Certifying the spin gap of a C₁₄H₁₄ hydrocarbon with one hexagon in the Hubbard model

The molecule is C₁₄H₁₄, with the SMILES C=CC=CC(=C)C=Cc1ccccc1. Its 14 carbons, numbered in that order, have one π orbital each, and the 14 bonds are 1–2–3–4–5–6, 7–8–…–14, 5–7 and 9–14. The Hamiltonian is H = −t Σ hᵢⱼ + U Σ nᵢ↑nᵢ↓, where hᵢⱼ = Σσ (c†ᵢσ cⱼσ + h.c.) hops along a bond. Here t = 1 and U = 3, so energies are in units of t.

For 14 π electrons in this finite lattice model, E(M) is the lowest energy with Sᶻ = M, that is, with total spin at least M. Is the ground state a singlet, and by what margin?

Bounds are rounded outwards (lower ones down, upper ones up). Gaps and percentages come from the rounded numbers.

The Hückel levels are ±2.177, ±1.951, ±1.524, ±1.255, ±1, ±0.641 and ±0.384, so 14 free electrons close a shell below a gap of 0.768. Atom by atom, the frontier orbitals are (0.39, 0.15, −0.33, −0.28, 0.22, 0.58, −0.22, −0.31, 0.10, 0.17, −0.04, −0.19, −0.04, 0.17) at −0.384 and (0.39, −0.15, −0.33, 0.28, 0.22, −0.58, 0.22, −0.31, −0.10, 0.17, 0.04, −0.19, 0.04, 0.17) at 0.384. Atoms 1, 3, 5, 8, 10, 12 and 14 form one sublattice, against seven in the other, so Lieb's theorem gives S = 0, but not the size of the gap.

Free electrons have −17.86 at M = 0 and −17.10 at M = 1. With the interaction, matrix-product states of bond dimension 200 give E(0) ≤ −9.830 and E(1) ≤ −9.397.

The trial states suggest Δ = E(1) − E(0) ≈ 0.433, but a positive lower bound on Δ needs a lower bound on E(1) above −9.830. We minimize ⟨H⟩ over moments for which ⟨A†B⟩ is a positive semidefinite matrix, and verify the dual solution in interval arithmetic. The sector enters as ⟨A†Z⟩ = 0 for Z = Σnᵢ − 14 and, for M = 1, the total Sᶻ − 1. Moments are averaged over particle–hole conjugation and the symmetry (10↔14, 11↔13). Rung 0 draws A and B from 1, cᵢσ, nᵢ, nᵢ↑nᵢ↓, cᵢ↑cᵢ↓ and the spins Sᵢ, and each later rung adds a family, all together with adjoints, spin-rotated images and i ↔ j.

rung | added | moments | seconds | E(0) ≥ | E(1) ≥ | Δ ≥ | Δ ≤
0 | – | 325 and 574 | 0.5 | −17.864 | −17.096 | −7.266 | 8.467
1 | nᵢ↓cᵢ↑ on the 14 atoms | 424 and 779 | 0.8 | −10.765 | −10.423 | −0.593 | 1.368
2 | Sᶻᵢcⱼ↑ + S⁻ᵢcⱼ↓ on the 14 bonds | 764 and 1497 | 3.8 | −10.254 | −9.894 | −0.064 | 0.857
3 | Sᶻᵢcₖ↑ + S⁻ᵢcₖ↓ on the 16 pairs i, k two bonds apart | 1403 and 2821 | 19 | −10.065 | −9.757 | 0.073 | 0.668
4 | c†ᵢσ cⱼσ′ and cᵢσ cⱼσ′ on the 14 bonds | 1809 and 3752 | 38 | −10.058 | −9.744 | 0.086 | 0.661

Rung 3 is the first to prove Δ > 0, and the last bracket is 133% as wide as the expected gap. So the ground state is a singlet, and these bounds put every other spin at least 0.086 higher. The differences of each rung's two lower bounds, 0.342, 0.360, 0.308 and 0.314 from rung 1 on, are only estimates. At rung 2, a rotation-invariant mixture with only ⟨S²⟩ ≥ 2 has 764 moments and gives E(1) ≥ −10.254, a loss of 0.360.

Some uncertified moments at rung 4, beside the symmetry-averaged trial states', are:

moment | M = 0, optimum | M = 0, trial | M = 1, optimum | M = 1, trial
⟨Sᶻ₁⟩ | 0.000 | 0.000 | 0.190 | 0.228
⟨Sᶻ₂⟩ | 0.000 | 0.000 | −0.009 | −0.037
⟨Sᶻ₃⟩ | 0.000 | 0.000 | 0.104 | 0.154
⟨Sᶻ₄⟩ | 0.000 | 0.000 | 0.079 | 0.079
⟨Sᶻ₅⟩ | 0.000 | 0.000 | 0.004 | 0.017
⟨Sᶻ₆⟩ | 0.000 | 0.000 | 0.331 | 0.374
⟨Sᶻ₇⟩ | 0.000 | 0.000 | 0.058 | 0.023
⟨Sᶻ₈⟩ | 0.000 | 0.000 | 0.082 | 0.102
⟨h₁₂⟩ | 1.405 | 1.452 | 1.205 | 1.199
⟨h₂₃⟩ | 0.864 | 0.809 | 1.038 | 1.060
⟨h₃₄⟩ | 1.336 | 1.361 | 1.075 | 0.943
⟨h₄₅⟩ | 0.827 | 0.763 | 1.004 | 1.073
⟨h₅₆⟩ | 1.240 | 1.331 | 0.903 | 0.805
⟨h₅₇⟩ | 0.820 | 0.752 | 0.944 | 0.928
⟨h₇₈⟩ | 1.351 | 1.398 | 1.179 | 1.197
⟨h₈₉⟩ | 0.811 | 0.734 | 0.900 | 0.813

For other values of U the first rungs give these lower bounds on Δ.

U | E(0) ≤ | E(1) ≤ | difference | rung 1 | rung 2
1 | −14.640 | −14.017 | 0.623 | 0.348 | 0.485
2 | −11.968 | −11.450 | 0.518 | −0.169 | 0.193
4 | −8.175 | −7.813 | 0.362 | −0.876 | −0.256
8 | −4.632 | −4.433 | 0.199 | −1.057 | −0.443
16 | −2.408 | −2.306 | 0.102 | −0.700 | −0.300